Rydberg blockade on a 4×4 array, at detuning Δ = 1.5

16 atoms sit on a square grid of spacing 1:
  1  2  3  4
  5  6  7  8
  9 10 11 12
 13 14 15 16
A radius of 1.6 blockades 42 pairs. No such pair may be doubly excited. In units of half the Rabi frequency, H = −Σ σˣᵢ − Δk on the allowed configurations, where k counts excited atoms and Δ = 1.5. Bound the lowest energy E₀.

Bounds, including those on Hψ/ψ, ⟨k⟩ and the cliques' levels, are rounded outwards (lower ones down, upper ones up). Widths come from the printed bounds.

Keeping the blockade only inside the cliques {1,2,5,6}, {3,4,7,8}, {9,10,13,14}, {11,12,15,16} enlarges the space, which can only lower the energy. Each clique is then a superatom whose drive grows as √size, with lowest level −(1.5 + √(2.25 + 4×4))/2 > −2.887, so E₀ ≥ −4×2.887 = −11.548.

Off-diagonal elements are ≤ 0, so E₀ ≥ min Hψ/ψ for any ψ > 0 (Barta). The N(k) configurations with k excitations leave at most F(k) atoms free to be excited. Take ψ = 0.72ᵏ. Then Hψ/ψ (last column) is lowest for an excited set that leaves the most free:
k | N | such a set | its free atoms | F | −k/0.72 − 1.5k − 0.72F ≥
0 | 1 | {} | {1…16} | 16 | −11.52
1 | 16 | {1} | {3,4,7…16} | 12 | −11.53
2 | 78 | {1,3} | {9…16} | 8 | −11.54
3 | 140 | {1,3,9} | {11,12,15,16} | 4 | −11.55
4 | 79 | {1,3,9,11} | {} | 0 | −11.56
So this ψ gives E₀ ≥ −11.56. From above, ψ = 0.85ᵏ weights the rows by N×0.7225ᵏ ≈ 1, 11.6, 40.7, 52.8, 21.5. The unrounded weights give ⟨k⟩ ≥ 2.6449, so E₀ ≤ −(1.5 + 2/0.85)⟨k⟩ ≤ −10.19.

Now let ψ be any function of k. Barta gives E₀ ≥ −11.55 if every ratio r(k) = ψ(k+1)/ψ(k) has F(k)r(k) ≤ 11.55 − 1.5k − k/r(k−1). Rounding each down:
  r(0) = 11.55/16 → 0.721
  r(1) = (11.55 − 1.5 − 1/0.721)/12 → 0.721
  r(2) = (11.55 − 3 − 2/0.721)/8 → 0.722
  r(3) = (11.55 − 4.5 − 3/0.722)/4 → 0.723
and finally 11.55 − 6 − 4/0.723 ≈ 0.017 ≥ 0. This is a tridiagonal eigenproblem with squared off-diagonals (k+1)F(k) = 16, 24, 24, 16. Rayleigh's upper bound replaces F(k) by its mean (k+1)N(k+1)/N(k), giving 16, 2²×78/16 ≈ 19.5, 3²×140/78 ≈ 16.2, 4²×79/140 ≈ 9.03.

Barta's and Rayleigh's bounds, each optimized separately, with parameters counted after symmetry and widths relative to the 4.5572 that driving provably gains below −6:
  ψ(k), from the two tridiagonal eigenvalues (4 parameters): [−11.5441, −10.2251], 29%
  a factor per excited atom (3 parameters): [−11.5441, −10.4876], 23%
  × a function of k (6 parameters): [−11.3391, −10.4938], 19%
  × a factor per free atom (8 parameters): [−10.7827, −10.5536], 5.0%
  × pair factors at distance 2 in the blockade graph (14 parameters): [−10.6897, −10.5552], 3.0%
  eigenvector (all 314 configurations): [−10.5573, −10.5572]

Eigenvectors also give E₀ ≥ −9.8975 at Δ = 1.25 and −11.2498 at 1.75. By concavity in Δ, the ground state's ⟨k⟩ lies between 4(10.5572 − 9.8975) = 2.6388 and 4(11.2498 − 10.5572) = 2.7704.